A wire network of five cells at flux 3/8 per square

1 2 2 3 ·
4 2 2 5 5
4 4 2 5 ·

Equal digits mark the unit squares of one cell, and thin wires follow the cells' outlines. With f = 3/8 flux quanta per square, bound the lowest eigenvalue λ of (−i d/ds − a)², where a is the vector potential along a wire and junctions are Kirchhoff. In a superconductor, λ sets the Little–Parks shift of Tc.

Bounds are rounded outwards (lower ones down, upper ones up). Percentages come from the printed bounds.

From the picture's lower left corner, the junctions are at A(1, 3), B(3, 3), C(0, 2), D(1, 2), E(3, 2), F(4, 2), G(2, 0), H(3, 0). A ring of length P whose flux is δ from an integer costs at least (2πδ/P)². Share out each wire's kinetic energy among rings:

cells enclosed | wires | P | flux | level | share | share×level ≥
1 | AC AD CD | 4 | 3/8 | 9π²/256 | 1/4 | 0.0867
3 | BE BF EF | 4 | 3/8 | 9π²/256 | 1/4 | 0.0867
1, 4 | AC AD CG DG | 10 | 3/2 | π²/100 | 1/4 | 0.0246
3, 5 | BE BF EH FH | 10 | 3/2 | π²/100 | 1/4 | 0.0246
1, 2, 4 | AB AC BE CG EH GH | 12 | 27/8 | π²/256 | 1/2 | 0.0192
2, 3, 5 | AB AD BF DG FH GH | 14 | 27/8 | 9π²/3136 | 1/2 | 0.0141

No wire's shares may exceed 1 in all, and each wire collects share×level from every ring through it. The phase θ is for later.

wire | cells beside it | ℓ | θ = 2πf∫x dy | share used | cost per probability
AB | 2 | 2 | 0 | 1 | 0.0192 + 0.0141 = 0.0333
AC | 1 | 2 | 0 | 1 | 0.0867 + 0.0246 + 0.0192 = 0.1305
AD | 1, 2 | 1 | −3π/4 | 1 | 0.0867 + 0.0246 + 0.0141 = 0.1254
BE | 2, 3 | 1 | −9π/4 | 1 | 0.0867 + 0.0246 + 0.0192 = 0.1305
BF | 3 | 2 | −3π | 1 | 0.0867 + 0.0246 + 0.0141 = 0.1254
CD | 1, 4 | 1 | 0 | 1/4 | 0.0867
CG | 4 | 4 | 0 | 3/4 | 0.0246 + 0.0192 = 0.0438
DG | 2, 4 | 3 | −9π/4 | 3/4 | 0.0246 + 0.0141 = 0.0387
EF | 3, 5 | 1 | 0 | 1/4 | 0.0867
EH | 2, 5 | 2 | −9π/2 | 3/4 | 0.0246 + 0.0192 = 0.0438
FH | 5 | 5 | −27π/4 | 3/4 | 0.0246 + 0.0141 = 0.0387
GH | 2 | 1 | 0 | 1 | 0.0192 + 0.0141 = 0.0333

The cheapest wire bounds the whole, so λ ≥ 0.0333, set by AB and GH. From above, London's trial state has constant modulus. If its phase winds (0, 2, 0, 1, 1) times around the cells, its loop currents 2πj obey Kirchhoff's equations, with lengths as resistances and winding − flux as the source:

4j₁ − j₂ − j₄ = −3/8
−j₁ + 10j₂ − j₃ − 3j₄ − 2j₅ = 2 − 15/8
−j₂ + 4j₃ − j₅ = −3/8
−j₁ − 3j₂ + 8j₄ = 1 − 9/8
−2j₂ − j₃ + 8j₅ = 1 − 9/8

Thus j ≈ (−0.11113, −0.02909, −0.11019, −0.04043, −0.03667), and Σj×(right side) ≈ 0.08900. Times 4π², over the total length 25, this gives λ ≤ 0.1406. The windings (0, 2, 1, 1, 1) give the next-lowest value, 0.2220.

Solving on each wire gives an exact count. The levels below k² number Σ⌊kℓ/π⌋ plus the negative pivots of the Hermitian matrix with diagonal Σ cot kℓ and off-diagonals −Σexp(iθ)/sin kℓ.

Here every kℓ is below π, so only the pivots count.

k | pivots, A to H | count
0.2949 | 6.28, 5.77, 4.64, 3.67, 5.93, 3.01, 3.47, 0.00024 | 0
0.295 | 6.28, 5.76, 4.64, 3.67, 5.93, 3.01, 3.47, −0.0024 | 1

The count gives 0.086966 ≤ λ ≤ 0.087025. The rings reach 38% of that upper bound, and London's exceeds it by 62%.

The three methods at this and other fields:

flux f | rings' bound, best shares | λ | London's bound | windings
1/16 | 0.0288 | 0.0647 to 0.0648 | 0.0702 | (0, 0, 0, 0, 0)
1/8 | 0.0397 | 0.0767 to 0.0768 | 0.0798 | (0, 1, 0, 0, 0)
3/16 | 0.0474 | 0.0962 to 0.0963 | 0.103 | (0, 1, 0, 1, 1)
1/4 | 0.0345 | 0.0670 to 0.0671 | 0.0761 | (0, 1, 0, 1, 1)
3/8 | 0.0356 | 0.086966 to 0.087025 | 0.141 | (0, 2, 0, 1, 1)
1/2 | 0.0752 | 0.141 to 0.142 | 0.298 | (0, 2, 1, 2, 1)